Nine impenetrable particles of unequal masses

Point particles of masses 1, 2, 2, 6, 2, 2, 6, 2 and 1 keep that order in a hard box of length 1. H = −Σ(1/mᵢ)∂ᵢ², and ψ vanishes at every contact, so this is a billiard in a 9-simplex. Bound its ground energy E, in units of π².

Bounds are rounded outwards (lower ones down, upper ones up). Percentages come from the printed bounds.

Equal masses m are free fermions with E = 285/m, and adding mass lowers E, so 95/2 ≤ E ≤ 285.

Let s₀, …, s₉ be the gaps. Their product φ is positive, and its local energy Hφ/φ, whose minimum is a lower bound (Barta), is 2/(s₀s₁) + 1/(s₁s₂) + 1/(s₂s₃) + 1/(3s₃s₄) + 1/(s₄s₅) + 1/(s₅s₆) + 1/(3s₆s₇) + 1/(s₇s₈) + 2/(s₈s₉). Apply AM–GM with the weights (8, 4, 5, 2, 5, 5, 2, 4, 8)/43. The resulting monomial is least at s = (8, 12, 9, 7, 7, 10, 7, 6, 12, 8)/86, so π²E ≥ 8×43³/(6⁶·7²¹·8⁴⁰·9⁹·10²⁵·12²⁸)^(1/43), or E ≥ 92.03.

Dropping the kinetic energy of every (k + 1)-th particle turns it into a wall that may stand anywhere. A block between walls costs e/length², and by Hölder the blocks together cost at least (Σ∛e)³. Unequal blocks are triangles and tetrahedra, certified by finite elements. Their e and all cube roots are rounded down.

k | frozen particles | blocks' masses and e | cost
1 | 1, 3, 5, 7, 9 | (2) 1/2; (6) 1/6; (2) 1/2; (2) 1/2 | (0.793 + 0.550 + 0.793 + 0.793)³ ≥ 25.12
1 | 2, 4, 6, 8 | (1) 1; (2) 1/2; (2) 1/2; (6) 1/6; (1) 1 | (1 + 0.793 + 0.793 + 0.550 + 1)³ ≥ 70.75
2 | 1, 4, 7 | (2, 2) 5/2; (2, 2) 5/2; (2, 1) 3.643 | (1.357 + 1.357 + 1.538)³ ≥ 76.87
2 | 2, 5, 8 | (1) 1; (2, 6) 1.555; (2, 6) 1.555; (1) 1 | (1 + 1.158 + 1.158 + 1)³ ≥ 80.39
2 | 3, 6, 9 | (1, 2) 3.643; (6, 2) 1.555; (6, 2) 1.555 | (1.538 + 1.158 + 1.158)³ ≥ 57.24
3 | 1, 5, 9 | (2, 2, 6) 5.063; (2, 6, 2) 5.418 | (1.717 + 1.756)³ ≥ 41.89
3 | 2, 6 | (1) 1; (2, 6, 2) 5.418; (6, 2, 1) 6.832 | (1 + 1.756 + 1.897)³ ≥ 100.7
3 | 3, 7 | (1, 2) 3.643; (6, 2, 2) 5.063; (2, 1) 3.643 | (1.538 + 1.717 + 1.538)³ ≥ 110.1
3 | 4, 8 | (1, 2, 2) 9.163; (2, 2, 6) 5.063; (1) 1 | (2.092 + 1.717 + 1)³ ≥ 111.2

Each particle moves in k of its k + 1 rows, so E ≥ 25.12 + 70.75 ≥ 95.87, E ≥ (76.87 + 80.39 + 57.24)/2 ≥ 107.2 and E ≥ (41.89 + 100.7 + 110.1 + 111.2)/3 ≥ 121.2. From above, try Πsᵃ, with a power a for each gap.

gap | adjacent Σ1/m | a | Σ(1/m)/(2a − 1) | mean s
s₀ | 1 | 3/2 | 1/2 | 4/39 = 0.103
s₁ | 1 + 1/2 = 3/2 | 7/4 | 3/5 | 4.5/39 = 0.115
s₂ | 1/2 + 1/2 = 1 | 3/2 | 1/2 | 4/39 = 0.103
s₃ | 1/2 + 1/6 = 2/3 | 5/4 | 4/9 | 3.5/39 = 0.090
s₄ | 1/6 + 1/2 = 2/3 | 5/4 | 4/9 | 3.5/39 = 0.090
s₅ | 1/2 + 1/2 = 1 | 3/2 | 1/2 | 4/39 = 0.103
s₆ | 1/2 + 1/6 = 2/3 | 5/4 | 4/9 | 3.5/39 = 0.090
s₇ | 1/6 + 1/2 = 2/3 | 5/4 | 4/9 | 3.5/39 = 0.090
s₈ | 1/2 + 1 = 3/2 | 7/4 | 3/5 | 4.5/39 = 0.115
s₉ | 1 | 3/2 | 1/2 | 4/39 = 0.103

With Σ(2a + 1) = 39 and the fourth column's sum, Dirichlet's integral gives π²E ≤ 38×37×(224/45)/4. A polynomial factor improves on it:

degree | terms | E ≤ | excess over 121.2 | time
0 | 1 | 177.3 | 46% | 6 ms
1 | 10 | 177.3 | 46% | 7 ms
2 | 55 | 161.8 | 33% | 10 ms
3 | 220 | 159.0 | 31% | 80 ms

So 121.2 ≤ E ≤ 159.0, where the lower bound is that of k = 3. The last trial state has the mean gaps (0.101, 0.117, 0.103, 0.090, 0.090, 0.102, 0.090, 0.090, 0.117, 0.101), which as rounded add up to 1.001.